Weighted clusters for the spin-1/2 Heisenberg model on the rhombohedral lattice, J = (0.3, 1)

Spins 1/2 sit on the infinite rhombohedral lattice (triangular layers in ABC stacking). Its 3D cell has one site (A), and A(1,−1,0) is A shifted by (1,−1,0) cells. Each cell's six bonds form two symmetry classes:
class 1, J₁ = 0.3: A–A(1,−1,0), A–A(1,0,1), A–A(0,1,1) (in a layer, making sheets)
class 2, J₂ = 1: A–A(1,0,0), A–A(0,1,0), A–A(0,0,1) (between layers, making a connected net)
H = Σ J Sᵢ·Sⱼ counts each bond once, with ħ = 1. Bound the ground-state energy per site, e.

Bounds are rounded outwards (lower ones down, upper ones up), and a tiny safety margin can shift even round values. Gaps and percentages come from the printed numbers.

Let c₁, c₂ be the means of ⟨S·S⟩ over each class. Then e = 0.9 c₁ + 3c₂. Adding angular momenta shows 6c₂ ≥ −2 on a six-arm star (A, A(1,0,0), A(−1,0,0), A(0,1,0), A(0,−1,0), A(0,0,1), A(0,0,−1)) and c₁ + 2c₂ ≥ −3/4 on a triangle (A, A(1,0,0), A(0,0,−1)). Multiplying by 0.2 and 0.9 and summing gives e ≥ −1.0750.

Any state bounds e from above. These repeat a unit along the given cell vectors, perhaps with commuting or disjoint gates on top, so that interval arithmetic can evaluate them on the infinite lattice.
optimized unit | repeated by | e ≤
two unentangled spins | (1,1,0) (1,0,1) (0,1,1) | −0.525 + 10⁻⁶
two spins with 12 commuting gates exp(−iθSᶻSᶻ), one a bond, in local axes | (1,1,0) (1,0,1) (0,1,1) | −0.6922
one 16-site cluster | (3,−1,0) (1,−2,1) (0,2,2) | −0.6431
one 16-site cluster joined by four 4-site gates | (3,−1,0) (1,−2,1) (0,2,2) | −0.6866

For Anderson's cluster bound, spread one cell's total couplings, 0.9 for c₁ and 3 for c₂, over the matching terms in a cluster, to make an operator W. Averaged over its symmetry copies, ⟨W⟩ = e in the ground state, so e ≥ λ for its lowest eigenvalue λ. The weights can be tuned, and other terms added with weights that cancel over equivalent places, since neither changes that average. These are six of 50 clusters tried with tuned weights, each the best trade-off of bound and simplicity in its size range, except III, picked as a weaker contrast:
I, a triangle with two of its 22 neighbours: A, A(1,0,0), A(0,0,−1), A(0,1,0), A(0,−1,0)
II, A with six of its twelve neighbours: A, A(1,0,0), A(−1,0,0), A(0,1,0), A(0,−1,0), A(0,0,1), A(0,0,−1)
III, a tetrahedron with three of its 24 neighbours and one further site: A, A(1,0,0), A(0,1,0), A(0,0,−1), A(1,1,0), A(1,0,−1), A(0,1,−1), A(1,1,−1)
IV, a tetrahedron with six of its 24 neighbours: A, A(1,0,0), A(0,1,0), A(0,0,−1), A(1,1,1), A(1,−1,−1), A(−1,1,−1), A(−1,0,0), A(0,−1,0), A(0,0,1)
V, A with six of its twelve neighbours and six further sites: A, A(1,0,0), A(−1,0,0), A(0,1,0), A(0,−1,0), A(0,0,1), A(0,0,−1), A(1,1,1), A(1,−1,1), A(1,−1,−1), A(−1,1,1), A(−1,1,−1), A(−1,−1,−1)
VI, a class-2 bond with twelve of its 18 neighbours and two further sites: A, A(1,0,0), A(0,1,0), A(0,0,−1), A(1,−1,0), A(1,0,1), A(0,1,−1), A(1,−1,1), A(0,1,1), A(0,−1,−1), A(1,1,1), A(1,−1,−1), A(0,−1,0), A(0,0,1), A(1,1,0), A(1,0,−1)

The table has certified lower bounds on e, with the number of free weights in brackets. The gap is from a row's best bound to the best trial state's energy, relative to that energy's magnitude, 0.6922.
cluster | sites | bonds by class | equal weights | tuned weights | added pair terms | added four-site terms | gap | seconds
I | 5 | 3+4 | −0.9751 | −0.9197 (3) | none free | −0.9197 (4) | 33% | <0.1
II | 7 | 6+6 | −0.7751 | none free | none free | none free | 12% | <0.1
III | 8 | 6+12 | −1.0265 | −1.0183 (1) | none free | none free | 47% | 0.3
IV | 10 | 12+6 | −1.0560 | −0.7734 (3) | −0.7733 (4) | −0.7733 (13) | 12% | 0.4
V | 13 | 18+6 | −1.1377 | −0.7734 (1) | −0.7732 (3) | −0.7731 (13) | 12% | 3
VI | 16 | 20+27 | −0.9324 | −0.8238 (12) | −0.8221 (24) | not run | 19% | 41
On V, tuned weights close 82% of the gap from −1.1377, added pair terms 0.045% and added four-site terms 0.022%. The 7 sites of II beat the 8 of III by 0.2432.

Number the sites of II from 1 to 7. Equal weights put 0.15 for c₁ on 2–4, 2–7, 3–5, 3–6, 4–7, 5–6; 0.5 for c₂ on 1–2, 1–3, 1–4, 1–5, 1–6, 1–7. For total Sᶻ = 1/2, 3/2, 5/2, 7/2, W's lowest levels are −0.7750, −0.7750, −0.7750, 0.9750. Interval Cholesky factorization proves W ≥ −0.7751, so e ≥ −0.7751.

The best lower bound is the table's entry for V with added four-site terms, whose certificate isn't printed. So −0.7731 ≤ e ≤ −0.6922, which is 0.1672 to 0.2481 below the unentangled state's −0.525. Diagonalizing 15 sites with periods (2,1,1) (2,−2,1) (1,−2,−2) gives an uncertified −0.7092.
uncertified mean | optimum of cluster V | best trial state | difference × coefficient in e
c₁ | 0.2312 | 0.2063 | −0.0224
c₂ | −0.3270 | −0.2927 | 0.1029
The last column adds up to 0.0805, which differs from cluster V's gap of 0.0809 owing to rounding.

Retuning cluster V, without added terms, at other values of J₁ gives these bounds, beside its uncertified means:
J₁ | e ≥ | c₁ | c₂
−0.3 | −1.2001 | 0.24 | −0.33
−0.1 | −1.0569 | 0.24 | −0.33
0.1 | −0.9146 | 0.24 | −0.33
0.5 | −0.8414 | −0.19 | −0.19
0.7 | −0.9544 | −0.19 | −0.18
1.1 | −1.1866 | −0.20 | −0.18
Used as a trial state at another J₁, the original ground state has energy e + (3c₁)(J₁ − 0.3), which can't be below that row's bound. Since e ≤ −0.6922, J₁ = 1.1 gives c₁ ≥ (−1.1866 + 0.6922)/2.4 ≥ −0.206.